The π population of N4 in 1H-tetrazole from density matrices under an energy cap

1H-Tetrazole, CH₂N₄, is the planar ring NH–N–N–N–CH, numbered 1 to 5 in that order. The ring atoms lie on a circle in the yz plane, with z pointing from its centre to N1 and numbers increasing from +z towards +y, and outside bonds are radial. It has N1–N2 = 1.33, N2–N3 = 1.29, N3–N4 = 1.36, N4–C5 = 1.31, C5–N1 = 1.36, N–H = 1.01 and C–H = 1.09 Å. Ĥ is the Coulomb Hamiltonian of 6 π electrons (30 more are frozen) in 5 orbitals: π₁² π₂² π₃² of Hartree–Fock (RHF) in cc-pVDZ, and the 2 virtual π combinations closest to the STO-3G space. Its rounded integrals define a finite-basis problem, not the continuum one. Energies are in mEh, with totals counted from E(RHF) = −256.773 Eh. The Fock levels are π₁ −675 (35% on N1), π₂ −454 (43% on N1), π₃ −413 (34% each on C5 and N2), π₄ 208 (39% on N2) and π₅ 269 (40% on N4). Percentages are uncertified weights of orbitals on atoms and, below, of vectors in excitations i → a of the RHF determinant (only the largest are listed).

ψ is the lowest of 50 ¹A′ states (in Cs), and A is the π population of N4, the number of electrons in its atomic orbital. Operators are projected on these states. Atomic orbitals are the valence STO-3G functions, projected on the active orbitals and Löwdin-orthogonalized. Enclose ⟨A⟩ in ψ by semidefinite programs over the 190 elements of the one- and two-electron density matrices, given the electron number N, the spin S and an upper bound U on the energy. Bounds are rounded outwards. Widths are taken from the printed bounds; other table entries, intermediate steps and diagnostics use unrounded values.

The one-electron matrix of A has the rounded eigenvalues 0 (×4), 1. Filling the unrounded ones from either end with 3 pairs gives A₋ = 0 ≤ A ≤ A₊ = 2. Shell by shell, RHF gives 2×0.1141 (π₁) + 2×0.2730 (π₂) + 2×0.2122 (π₃) ≈ 1.199. Every state has ⟨O†O⟩ ≥ 0 for O ~ aa (D), a†a† (Q) and a†a (G), and ⟨O†O + OO†⟩ ≥ 0 for aaa (T1) and a†aa (T2). For O ~ a†a that keep its spin and spatial symmetry, the eigenstate ψ also obeys 10 Brillouin equations ⟨[Ĥ, O]⟩ = 0 (B) and, being the lowest, stability, ⟨[O†, [Ĥ, O]]⟩ ≥ 0 (St). So ⟨A⟩ lies between the extremes of A over all density matrices that pass these tests and have ⟨Ĥ⟩ ≤ U; no gap is needed. With U = −61.38, from full CI, verified dual solutions give these intervals, whose widths are in units of 0.0193, the distance from RHF's 1.1988 to the uncertified true 1.1795:
conditions | largest block | seconds | energy ≥ | ⟨A⟩ | width
D and occupations ≤ 2 | 15 | 0.076 | −1246 | [A₋, A₊] | 100
DQ | 15 | 0.11 | −120 | [0.79, 1.53] | 38
DQG | 25 | 0.27 | −66.0 | [1.06, 1.29] | 12
DQG + B | 25 | 0.25 | −66.0 | [1.143, 1.212] | 3.6
DQG + T1 + T2 | 125 | 2.7 | −61.409 | [1.170, 1.189] | 0.98
DQG + T1 + T2 + B | 125 | 2.9 | −61.409 | [1.1769, 1.1821] | 0.27

B removes 70% of the DQG width. It cannot raise the energy bound, since the relaxed set is closed under orbital rotations. T1 and T2 take the distance from that bound to U from 4.62 to 0.029, for which a square-root law predicts a width of 0.23×√(0.029/4.62) ≈ 0.018; it is 0.019. Keeping occupations between 0 and 2, DQG + B gives [1.133, 1.217] without D, [1.09, 1.26] without Q and [1.02, 1.30] without G.

On states of this N and S, with the squares O†O sorted by O's spin, the DQG certificates read, with rounded multipliers, A − 1.06 ⪰ 0.0122(U − Ĥ) + squares, whose mean in ψ includes 34% from singlet G, 29% from singlet Q and 16% from singlet D; and 1.29 − A ⪰ 0.0123(U − Ĥ) + squares, whose mean in ψ includes 36% from singlet Q, 32% from singlet G and 15% from triplet G. DQG's extreme one-electron density matrices (uncertified) differ most in:
element | of A | at the minimum | in ψ | at the maximum
π₂–π₅ | 0.33 | −0.090 | −0.009 | 0.075
π₃–π₅ | 0.291 | −0.069 | −0.004 | 0.067
π₁–π₅ | 0.213 | −0.044 | −0.010 | 0.015
π₃–π₄ | 0.019 | −0.029 | −0.014 | 0.0001
The minimum has |⟨[Ĥ, O]⟩| = 100 for the rotation of π₂ into π₅, and a violated doublet T2 condition, led by a†(π₃) a(π₂) a(π₄). The maximum has |⟨[Ĥ, O]⟩| = 100 for the rotation of π₂ into π₅, and a violated doublet T2 condition, led by a†(π₃) a(π₂) a(π₄).

Looser caps give these intervals, beside the extremes over genuine states under the same cap:
cap U | all ¹A′ states (uncertified) | DQG | DQG + B | DQG + B + St
none | – | [A₋, A₊] | [0.07, A₊] | [0.54, 1.70]
0 (RHF) | [0.77, 1.59] | [0.75, 1.60] | [1.02, 1.32] | [1.02, 1.32]
−59.6 (CISD) | [1.11, 1.25] | [1.04, 1.31] | [1.137, 1.218] | [1.137, 1.218]
−61.38 (full CI) | [1.174, 1.185] | [1.06, 1.29] | [1.143, 1.212] | [1.143, 1.212]

Under the RHF and CISD caps, DQG + B gives a narrower interval than perfect knowledge of which density matrices belong to states would. With no cap, B and St leave 58% of DQG's interval, and B alone 96%. The RHF value, 1.19884, is first excluded by DQG + T1 + T2, and DQG + T1 + T2 + B proves that correlation in this space lowers ⟨A⟩ by 0.0167 to 0.0220.